Replacing the long-range repulsion in a 12-dot piece of the triangular lattice by a short-range lower bound

The dots, with one orbital each, lie on a triangular grid:

         1
   2   3   4   5   6
 7   8       9  10  11
          12

The 18 nearest-neighbour bonds are 2–3–4–5–6, 7–8, 9–10–11, 1–3, 1–4, 2–7, 2–8, 3–8, 4–9, 5–9, 5–10, 6–10, 6–11 and 9–12. The Hamiltonian is H = −t Σ hᵢⱼ + U Σ nᵢ↑nᵢ↓ + Σ Vᵢⱼnᵢnⱼ, where hᵢⱼ = Σσ (c†ᵢσ cⱼσ + h.c.) hops along a bond. Here t = 1 and U = 12, so energies are in units of t. The last sum has each pair of dots once. At r spacings apart, Vᵢⱼ is 3/r rounded to 0.01.

E₀ is the lowest energy of this finite extended Hubbard model with three electrons. How much of the repulsion can a short-range model keep, while staying below it as an operator?

Bounds are rounded outwards (lower ones down, upper ones up), and the uniform repulsion W is rounded down. Errors come from the printed numbers.

Up to one-body terms the repulsion is ½Σᵢⱼ Vᵢⱼnᵢnⱼ, with Vᵢᵢ = U. Some of its rows are:
dot 1: 12.00, 1.73, 3.00, 3.00, 1.73, 1.13, 1.13, 1.50, 1.50, 1.13, 0.87, 1.13
dot 2: 1.73, 12.00, 3.00, 1.50, 1.00, 0.75, 3.00, 3.00, 1.13, 0.83, 0.65, 1.13
dot 3: 3.00, 3.00, 12.00, 3.00, 1.50, 1.00, 1.73, 3.00, 1.73, 1.13, 0.83, 1.50
dot 4: 3.00, 1.50, 3.00, 12.00, 3.00, 1.50, 1.13, 1.73, 3.00, 1.73, 1.13, 1.73
dot 5: 1.73, 1.00, 1.50, 3.00, 12.00, 3.00, 0.83, 1.13, 3.00, 3.00, 1.73, 1.50
dot 6: 1.13, 0.75, 1.00, 1.50, 3.00, 12.00, 0.65, 0.83, 1.73, 3.00, 3.00, 1.13

Put xᵢ = nᵢ − ρᵢ, with ρ = (0.11, 0.32, 0.19, 0.28, 0.28, 0.32, 0.3, 0.27, 0.27, 0.33, 0.28, 0.05) rounded from the density of H's numerical ground state and adjusted so that Σxᵢ = 0; all eigenvalues below are on such neutral vectors. If V − W is positive semidefinite on them, dropping ½x·(V − W)x can only lower the energy. This is Onsager's argument, and it leaves the repulsion W and a one-body potential. The simpler model's ground state, tried in the full H, also gives an upper bound. A uniform on-site W can be as large as V's least eigenvalue, 7.847, whose charge pattern is (0.05, −0.22, 0.42, −0.56, 0.32, −0.11, 0.15, −0.15, 0.36, −0.36, 0.19, −0.11). With W = 7.84, the dropped term's mean in H's numerical ground state is spread over V's eigenvectors as follows.

eigenvalue v | ⟨x²⟩ along it | ½(v − 7.84)⟨x²⟩
7.847 | 0.2655 | 0.001
8.070 | 0.2409 | 0.028
8.200 | 0.2622 | 0.047
8.712 | 0.2569 | 0.112
8.995 | 0.2791 | 0.161
9.185 | 0.2429 | 0.163
9.408 | 0.2150 | 0.169
10.312 | 0.1753 | 0.217
11.963 | 0.1190 | 0.245
13.096 | 0.1090 | 0.286
17.287 | 0.0473 | 0.223

A small semidefinite program then chooses, for each of three ranges, a W that is positive semidefinite on neutral vectors and makes that mean nearly least, and V − W ⪰ 0 is checked exactly after rounding. The longest-ranged W is not shown. The table has each entry where some W isn't 0.

dot or pair | V | W on-site | W up to one bond
1 | 12.00 | 9.06 | 10.04
2 | 12.00 | 8.73 | 9.41
3 | 12.00 | 6.99 | 9.49
4 | 12.00 | 7.31 | 9.64
5 | 12.00 | 7.67 | 9.26
6 | 12.00 | 8.56 | 10.38
7 | 12.00 | 8.34 | 10.48
8 | 12.00 | 8.64 | 9.53
9 | 12.00 | 7.87 | 9.66
10 | 12.00 | 8.08 | 9.93
11 | 12.00 | 8.27 | 10.74
12 | 12.00 | 7.95 | 9.16
1–3 | 3.00 | 0 | 1.20
1–4 | 3.00 | 0 | 1.26
2–3 | 3.00 | 0 | 0.73
2–7 | 3.00 | 0 | 1.10
2–8 | 3.00 | 0 | 0.75
3–4 | 3.00 | 0 | 0.98
3–8 | 3.00 | 0 | 0.65
4–5 | 3.00 | 0 | 0.84
4–9 | 3.00 | 0 | 0.83
5–6 | 3.00 | 0 | 0.94
5–9 | 3.00 | 0 | 0.64
5–10 | 3.00 | 0 | 0.87
6–10 | 3.00 | 0 | 1.31
6–11 | 3.00 | 0 | 1.65
7–8 | 3.00 | 0 | 1.14
9–10 | 3.00 | 0 | 1.01
9–12 | 3.00 | 0 | 1.11
10–11 | 3.00 | 0 | 1.51

Each interacting model's energy is certified by Cholesky factorization in every spin sector, in about 0.1 s. The best determinant found gives −3.773, which is 0.392 above the last row's upper bound. Errors are measured from that bound, as shares of this correlation energy.

W | largest eigenvalue of V − W | dropped term's mean in H's state | Σ⟨nᵢ↑nᵢ↓⟩ in the simpler model | E₀ ≥ | E₀ ≤ | lower bound's error
none (Hartree) | 17.29 | 10.328 | 0.31 | −16.327 | 1.807 | 3103%
uniform on-site | 9.45 | 1.652 | 0.03 | −6.001 | −3.881 | 468%
on-site | 9.07 | 1.337 | 0.03 | −5.689 | −3.879 | 389%
up to one bond | 4.62 | 0.347 | 0.02 | −4.540 | −4.132 | 96%
up to two bonds | 1.22 | 0.138 | 0.02 | −4.308 | −4.160 | 36%
all of V | 0.00 | 0.000 | 0.02 | −4.166 | −4.165 | –

Cutting V off in the fluctuations x, while keeping the one-body potential, isn't safe. Taking U alone or U and the bonds' Vᵢⱼ as W leaves least eigenvalues of −4.15 and −4.37 in V − W, and gives energies of about −1.302 and −3.924, both above E₀.